Ground-state bootstrap of an anharmonic well in a magnetic field

A spinless particle of unit mass and charge moves in ℝ², with ħ = 1, in a uniform field B = 2 across the plane. H = ½(p − A)² + V, with A = ½B(−y, x) and
  V = −3(x² + y²) − 0.25(x² + y²)² + 0.5(x² + y²)³ + 0.5(x³ − 3xy²) + x².
Bound the ground energy E₀ on both sides.

Bounds, including those on V and trial energies, are rounded outwards (lower ones down, upper ones up). Widths, growth factors and percentages come from the printed numbers, and keep two significant digits.

Expanded,
  H = 0.5p_x² + 0.5p_y² − xp_y + yp_x + 0.5x⁶ + 1.5x⁴y² + 1.5x²y⁴ + 0.5y⁶ − 0.25x⁴ − 0.5x²y² − 0.25y⁴ + 0.5x³ − 1.5xy² − 1.5x² − 2.5y².
Means are averaged over the symmetry y → −y with complex conjugation. The equations of motion are
  i[H, x] = p_x + y
  i[H, y] = p_y − x
  i[H, p_x] = p_y − 3x⁵ − 6x³y² − 3xy⁴ + x³ + xy² − 1.5x² + 1.5y² + 3x
  i[H, p_y] = −p_x − 3x⁴y − 6x²y³ − 3y⁵ + x²y + y³ + 3xy + 5y
and stationarity gives
  O = y: ⟨p_y⟩ − ⟨x⟩ = 0
  O = p_x: ⟨p_y⟩ − 3⟨x⁵⟩ − 6⟨x³y²⟩ − 3⟨xy⁴⟩ + ⟨x³⟩ + ⟨xy²⟩ − 1.5⟨x²⟩ + 1.5⟨y²⟩ + 3⟨x⟩ = 0
  O = xy: ⟨xp_y⟩ + ⟨yp_x⟩ − ⟨x²⟩ + ⟨y²⟩ = 0
  O = xp_x: ⟨p_x²⟩ + ⟨xp_y⟩ + ⟨yp_x⟩ − 3⟨x⁶⟩ − 6⟨x⁴y²⟩ − 3⟨x²y⁴⟩ + ⟨x⁴⟩ + ⟨x²y²⟩ − 1.5⟨x³⟩ + 1.5⟨xy²⟩ + 3⟨x²⟩ = 0
  O = yp_y: ⟨p_y²⟩ − ⟨xp_y⟩ − ⟨yp_x⟩ − 3⟨x⁴y²⟩ − 6⟨x²y⁴⟩ − 3⟨y⁶⟩ + ⟨x²y²⟩ + ⟨y⁴⟩ + 3⟨xy²⟩ + 5⟨y²⟩ = 0
No operator lowers the ground energy, so ⟨O†[H, O]⟩ ≥ 0:
  O = x − iy: −⟨xp_y⟩ + ⟨yp_x⟩ + ⟨x²⟩ + ⟨y²⟩ + 1 ≥ 0
  O = p_x + ip_y: −⟨p_x²⟩ − ⟨p_y²⟩ + 3⟨x⁵p_y⟩ − 3⟨x⁴yp_x⟩ + 6⟨x³y²p_y⟩ − 6⟨x²y³p_x⟩ + 3⟨xy⁴p_y⟩ − 3⟨y⁵p_x⟩ − ⟨x³p_y⟩ + ⟨x²yp_x⟩ − ⟨xy²p_y⟩ + ⟨y³p_x⟩ + 1.5⟨x²p_y⟩ + 3⟨xyp_x⟩ − 1.5⟨y²p_y⟩ − 3⟨xp_y⟩ + 5⟨yp_x⟩ + 9⟨x⁴⟩ + 18⟨x²y²⟩ + 9⟨y⁴⟩ − 2⟨x²⟩ − 2⟨y²⟩ − 4 ≥ 0
  O = p_x − ip_y: ⟨p_x²⟩ + ⟨p_y²⟩ − 3⟨x⁵p_y⟩ + 3⟨x⁴yp_x⟩ − 6⟨x³y²p_y⟩ + 6⟨x²y³p_x⟩ − 3⟨xy⁴p_y⟩ + 3⟨y⁵p_x⟩ + ⟨x³p_y⟩ − ⟨x²yp_x⟩ + ⟨xy²p_y⟩ − ⟨y³p_x⟩ − 1.5⟨x²p_y⟩ − 3⟨xyp_x⟩ + 1.5⟨y²p_y⟩ + 3⟨xp_y⟩ − 5⟨yp_x⟩ + 9⟨x⁴⟩ + 18⟨x²y²⟩ + 9⟨y⁴⟩ − 2⟨x²⟩ − 2⟨y²⟩ − 4 ≥ 0
  O = p_x − ix: −⟨p_x²⟩ + ⟨xp_y⟩ − ⟨yp_x⟩ − 3⟨x⁶⟩ − 6⟨x⁴y²⟩ − 3⟨x²y⁴⟩ + 8.5⟨x⁴⟩ + 10⟨x²y²⟩ + 1.5⟨y⁴⟩ − 1.5⟨x³⟩ + 1.5⟨xy²⟩ + 1.5⟨x²⟩ − 0.5⟨y²⟩ + 1.5⟨x⟩ − 1 ≥ 0
  O = p_y − iy: −⟨p_y²⟩ + ⟨xp_y⟩ − ⟨yp_x⟩ − 3⟨x⁴y²⟩ − 6⟨x²y⁴⟩ − 3⟨y⁶⟩ + 1.5⟨x⁴⟩ + 10⟨x²y²⟩ + 8.5⟨y⁴⟩ + 3⟨xy²⟩ − 0.5⟨x²⟩ + 3.5⟨y²⟩ − 1.5⟨x⟩ − 2 ≥ 0
Products of x and p are Weyl-ordered.

The lowest Landau level and V ≥ −4.15, which a sum of squares proves, give E₀ ≥ −3.15.

By themselves, squares O†O with O above weight 3 add nothing, since their leading terms can't cancel. They count in the rows that impose both ⟨O†O⟩ ≥ 0 and ⟨O†[H, O]⟩ ≥ 0. The weights are 1 for x and y and 3 for each momentum. The table has the least and greatest ⟨H⟩ that the constraints allow, for all O up to a weight, from exactly checked semidefinite duals. The width between them is relative to E₀ − min V ≈ 3.59.

constraints | free moments | lower | upper | width | seconds
squares only | 27 | −1.32 | none | — | 0.02
both, weight 3 | 27 | −1.32 | 0.50 | 0.51 | 0.07
both, weight 4 | 48 | −0.72 | −0.07 | 0.18 | 0.2
both, weight 5 | 76 | −0.611 | −0.32 | 0.081 | 1
both, weight 6 | 106 | −0.5563 | −0.485 | 0.020 | 4
both, weight 7 | 148 | −0.5549659 | −0.544 | 0.0031 | 18
both, weight 8 | 202 | −0.55496067 | −0.554927 | 9.4×10⁻⁶ | 61

A trial state with 46 oscillator states a mode gives E₀ ≤ −0.55496064. With constraints left out at weight 6, each bound's distance from the opposite end of the best interval, [−0.55496067, −0.55496064], grows by the factor in brackets:

restriction | lower | upper
momenta appear in no product | −0.78 (×170) | 0.41 (×14)
no product of two momenta | −0.583 (×21) | −0.39 (×2.4)
no O above weight 3 mixes variables | −0.68 (×93) | −0.01 (×7.8)
⟨O†[H, O]⟩ ≥ 0 only to weight 5, stationarity kept | −0.5584 (×2.6) | −0.472 (×1.2)
⟨O†O⟩ only to weight 5 | −0.595 (×30) | −0.38 (×2.5)

With ⟨H⟩ at most the trial state's energy, the constraints bound other means, beside uncertified values.

mean of | certified at weight 6 | an optimum with squares only
L = xp_y − yp_x | [0.634, 0.716] | 1.08
x² + y² | [1.180, 1.205] | 1.48
x | [0.324, 0.353] | 0.041
x² − y² | [−0.534, −0.519] | −0.34
(x² + y²)² | [1.914, 1.970] | 2.32

The trial states (x + iy)ᵐ exp(−(x² + y²)/4v) have energies
  m = 0: 0.25/v − 4v − 2v² + 24v³ ≤ 0.083 at v = 0.33
  m = 1: 0.5/v − 1 − 8v − 6v² + 96v³ ≤ 0.125 at v = 0.26
At B = 0, weight 6 and a trial state put the ground energy in [−0.92743, −0.92716], so the diamagnetic shift is in [0.372199, 0.372470]. Keeping the zero-field state adds B²⟨x² + y²⟩/8 ≈ 0.561, which is 51% above the shift's upper bound. In other fields, at weight 6:

B | E₀ | ⟨xp_y − yp_x⟩
1 | [−0.819, −0.748] | [0.13, 0.27]
3 | [−0.32, −0.14] | [1.11, 1.55]
4 | [−0.03, 0.24] | [1.65, 2.18]